Rydberg blockade on a 12-site patch of the maple-leaf lattice, at detuning Δ = −1

12 atoms sit on a triangular grid of spacing 1 (dots are empty):
 1   2   .   .
   3   4   5   6
 7   8   9  10
   .   .  11  12
A radius of 1.3 blockades 21 pairs: 1–2, 1–3, 2–3, 2–4, 3–4, 3–7, 3–8, 4–5, 4–8, 4–9, 5–6, 5–9, 5–10, 6–10, 7–8, 8–9, 9–10, 9–11, 10–11, 10–12, 11–12. No such pair may be doubly excited. In units of half the Rabi frequency, H = −Σ σˣᵢ − Δk on the allowed configurations, where k counts excited atoms and Δ = −1. Bound the lowest energy E₀.

Bounds, including those on Hψ/ψ, ⟨k⟩ and the cliques' levels, are rounded outwards (lower ones down, upper ones up). Widths come from the printed bounds.

Keeping the blockade only inside the cliques {1,2}, {3,7,8}, {4,5,9}, {6}, {10,11,12} enlarges the space, which can only lower the energy. Each clique is then a superatom whose drive grows as √size, with lowest level −(−1 + √(1 + 4×3))/2 > −1.303, −(−1 + √(1 + 4×2))/2 = −1 and −(−1 + √(1 + 4×1))/2 > −0.619, so E₀ ≥ −3×1.303 − 1 − 0.619 = −5.528.

Off-diagonal elements are ≤ 0, so E₀ ≥ min Hψ/ψ for any ψ > 0 (Barta). The N(k) configurations with k excitations leave at most F(k) atoms free to be excited. Take ψ = 0.47ᵏ. Then Hψ/ψ (last column) is lowest for an excited set that leaves the most free:
k | N | such a set | its free atoms | F | −k/0.47 + k − 0.47F ≥
0 | 1 | {} | {1…12} | 12 | −5.64
1 | 12 | {1} | {4…12} | 9 | −5.36
2 | 45 | {1,7} | {4,5,6,9,10,11,12} | 7 | −5.55
3 | 62 | {1,4,7} | {6,10,11,12} | 4 | −5.27
4 | 32 | {1,4,6,7} | {11,12} | 2 | −5.46
5 | 4 | {1,4,6,7,11} | {} | 0 | −5.64
So this ψ gives E₀ ≥ −5.64. From above, ψ = 0.4ᵏ weights the rows by N×0.16ᵏ ≈ 1, 1.92, 1.15, 0.254, 0.0210, 0.000419. The unrounded weights give ⟨k⟩ ≥ 1.166, so E₀ ≤ −(−1 + 2/0.4)⟨k⟩ ≤ −4.66.

Now let ψ be any function of k. Barta gives E₀ ≥ −5.45 if every ratio r(k) = ψ(k+1)/ψ(k) has F(k)r(k) ≤ 5.45 + k − k/r(k−1). Rounding each down:
  r(0) = 5.45/12 → 0.4541
  r(1) = (5.45 + 1 − 1/0.4541)/9 → 0.4719
  r(2) = (5.45 + 2 − 2/0.4719)/7 → 0.4588
  r(3) = (5.45 + 3 − 3/0.4588)/4 → 0.4778
  r(4) = (5.45 + 4 − 4/0.4778)/2 → 0.5391
and finally 5.45 + 5 − 5/0.5391 ≈ 1.2 ≥ 0. This is a tridiagonal eigenproblem with squared off-diagonals (k+1)F(k) = 12, 18, 21, 16, 10. Rayleigh's upper bound replaces F(k) by its mean (k+1)N(k+1)/N(k), giving 12, 2²×45/12 ≈ 15.0, 3²×62/45 ≈ 12.4, 4²×32/62 ≈ 8.26, 5²×4/32 ≈ 3.13.

Or each excited atom brings its own factor:
atoms | neighbours | factor | true occupation ≈
1, 12 | 1: {2,3} | 0.47 | 0.16
6, 7 | 6: {5,10} | 0.53 | 0.17
2, 11 | 2: {1,3,4} | 0.47 | 0.11
5, 8 | 5: {4,6,9,10} | 0.4 | 0.09
3, 10 | 3: {1,2,4,7,8} | 0.33 | 0.04
4, 9 | 4: {2,3,5,8,9} | 0.44 | 0.08
Of the 156 configurations, none is worse than the first of these three:
  {1,4,7,10} excited, none free: 4 − 1/0.47 − 1/0.44 − 1/0.53 − 1/0.33 ≥ −5.318
  {1,4,6,7,11} excited, none free: 5 − 2/0.47 − 1/0.44 − 2/0.53 ≥ −5.302
  {1,4,6,7,12} excited, none free: 5 − 2/0.47 − 1/0.44 − 2/0.53 ≥ −5.302
So E₀ ≥ −5.318, against −5.64 with one factor.

Barta's and Rayleigh's bounds, each optimized separately, with parameters counted after symmetry and widths relative to the 4.7579 that driving provably gains:
  ψ(k), from the two tridiagonal eigenvalues (5 parameters): [−5.4452, −4.6764], 16%
  a factor per excited atom (6 parameters): [−5.2852, −4.7515], 11%
  × a function of k (10 parameters): [−4.9724, −4.7535], 4.6%
  × a factor per free atom (14 parameters): [−4.7895, −4.7577], 0.67%
  × pair factors at distance 2 in the blockade graph (24 parameters): [−4.7708, −4.7578], 0.27%
  eigenvector (all 156 configurations): [−4.7580, −4.7579]

Elsewhere ψ(k) gives [−2.61, −2.45] at Δ = −4, [−7.45, −6.17] at Δ = 0, [−13.76, −11.84] at Δ = 2 and [−100.50, −100.15] at Δ = 20. For large Δ the ends approach −5Δ − 10/Δ and −5Δ − 3.13/Δ.